Torsional levels of 1-bromo-1,1,2-trichloroethane

Let φ be the Br–C–C–Cl dihedral angle of 1-bromo-1,1,2-trichloroethane (SMILES ClCC(Cl)(Cl)Br). In cm⁻¹, on 2π-periodic functions,

H = −(d/dφ)F(d/dφ) + V, F = 0.413 + 0.04 cos 2φ + 0.018 cos 3φ,
V = 1572 + 51 cos φ + 2 cos 2φ + 1518 cos 3φ − 8 cos 4φ − 3 cos 5φ.

V was fitted to MP2/def2-TZVP energies along a relaxed scan (rms error 30 cm⁻¹), and F to the inverse reduced moment of inertia; the rounded numbers define H. Let E₀ < E₁ < … be the levels whose states are even in φ. Bound the ground level E₀ and the spacings above it, and find what they prove about the shape of 1-bromo-1,1,2-trichloroethane. All claims are about this model, not about experiment.

Bounds, including derived ones, the tabulated min U and any figure marked "at least", are rounded outwards (lower ones down, upper ones up). Percentages come from the printed numbers.

Between 0° and 180°, V peaks at 0° (3132.0) and 120° (3069.0). The well at 60° has V = 80.713 and V″ = 13616.8, so its harmonic quantum is √(2·0.374556·13616.8) = 100.998 and its harmonic ground level 131.212. The well at 180° has V = 0.000 and V″ = 13758.0, so its harmonic quantum is √(2·0.435000·13758.0) = 109.405 and its harmonic ground level 54.703.

For any S(φ), Barta's inequality with exp S gives E₀ ≥ min U, where U = V − (FS′)′ − FS′². A cosine series S makes U a polynomial in cos φ, whose minimum is checked by Sturm's theorem.

S = −15 cos φ gives U ≈ 1527.8 + 46.1 cos φ + 44.2 cos 2φ + 1515.1 cos 3φ − 6.3 cos 4φ − 2.0 cos 5φ, with the minima 15.0 at 61° and 6.5 at 180°.

S = −43.12 cos φ + 20.503 cos 2φ gives a U with the minima 54.4108 at 61° and 54.4075 at 176°.

S = −42.95 cos φ + 21.664 cos 2φ + 0.496 cos 3φ gives a U with the minima 54.4239 at 61° and 54.4200 at 176°.

cosines in S | best min U found | distance to the upper bound 54.458287, relative to the zero-point energy 54.5 | time
1 | 6.5 | 88% | 70 ms
2 | 54.407 | 0.094% | 100 ms
3 | 54.419 | 0.072% | 200 ms
4 | 54.45773 | 0.0010% | 200 ms

Excited levels need another argument. Keep cos mφ for m ≤ M. Within the omitted waves H ≥ 0.365m², and only the first 5 of them couple back, so a finite matrix bounds every level from below. That floor passes E₁ only from m ≈ √(131.1/0.365) = 19.0. The upper ends are Ritz values, and the results after this table use M = 72. Rows that would repeat the one above are left out.

M | E₀ | E₁ | time
12 | [−324, 97] | [−299, 171] | 10 ms
24 | [−158, 56] | [−136, 133] | 30 ms
36 | [54.384, 54.464] | [107, 132] | 40 ms
48 | [54.458280, 54.458289] | [131.087743, 131.087766] | 50 ms
60 | [54.458286, 54.458287] | [131.087759, 131.087760] | 80 ms

In this table Barta's bound with 4 cosines is passed at M = 48. The lowest harmonic level, 54.703, is too high by at least 0.24.

With E₁ in [131.087759, 131.087760], the spacing E₁ − E₀ is 76.629 to 76.630. The same truncation works in the other sector, where the bounds are subtracted before rounding. Among sin mφ, the lowest level is 76.629 to 76.630 above E₀. E₀ is about 3014.5 below the lowest peak, at 120°.

Which levels belong to the well at 60°? A Ritz vector's residual, over the certified distance to the neighbouring levels, bounds the error in any probability (Davis–Kahan), here by 2×10⁻⁷. The weights from 0° to 120°, with its symmetric images, are:

level | energy | weight
E₀ | [54.458286, 54.458287] | ≤ 0.001
E₁ | [131.087759, 131.087760] | ≥ 0.999

So E₁ is the first of these levels to lie mostly in that range, and it is below the well's rim, 3069.0. That conformer of 1-bromo-1,1,2-trichloroethane is 76.629 to 76.630 cm⁻¹ above the ground level. Against the well at 180°, the minima alone would say 80.71, and the harmonic levels 76.51.

Gaps and ratios use the printed bounds unless stated. Intermediate decimals and uncertified values are each rounded from full precision.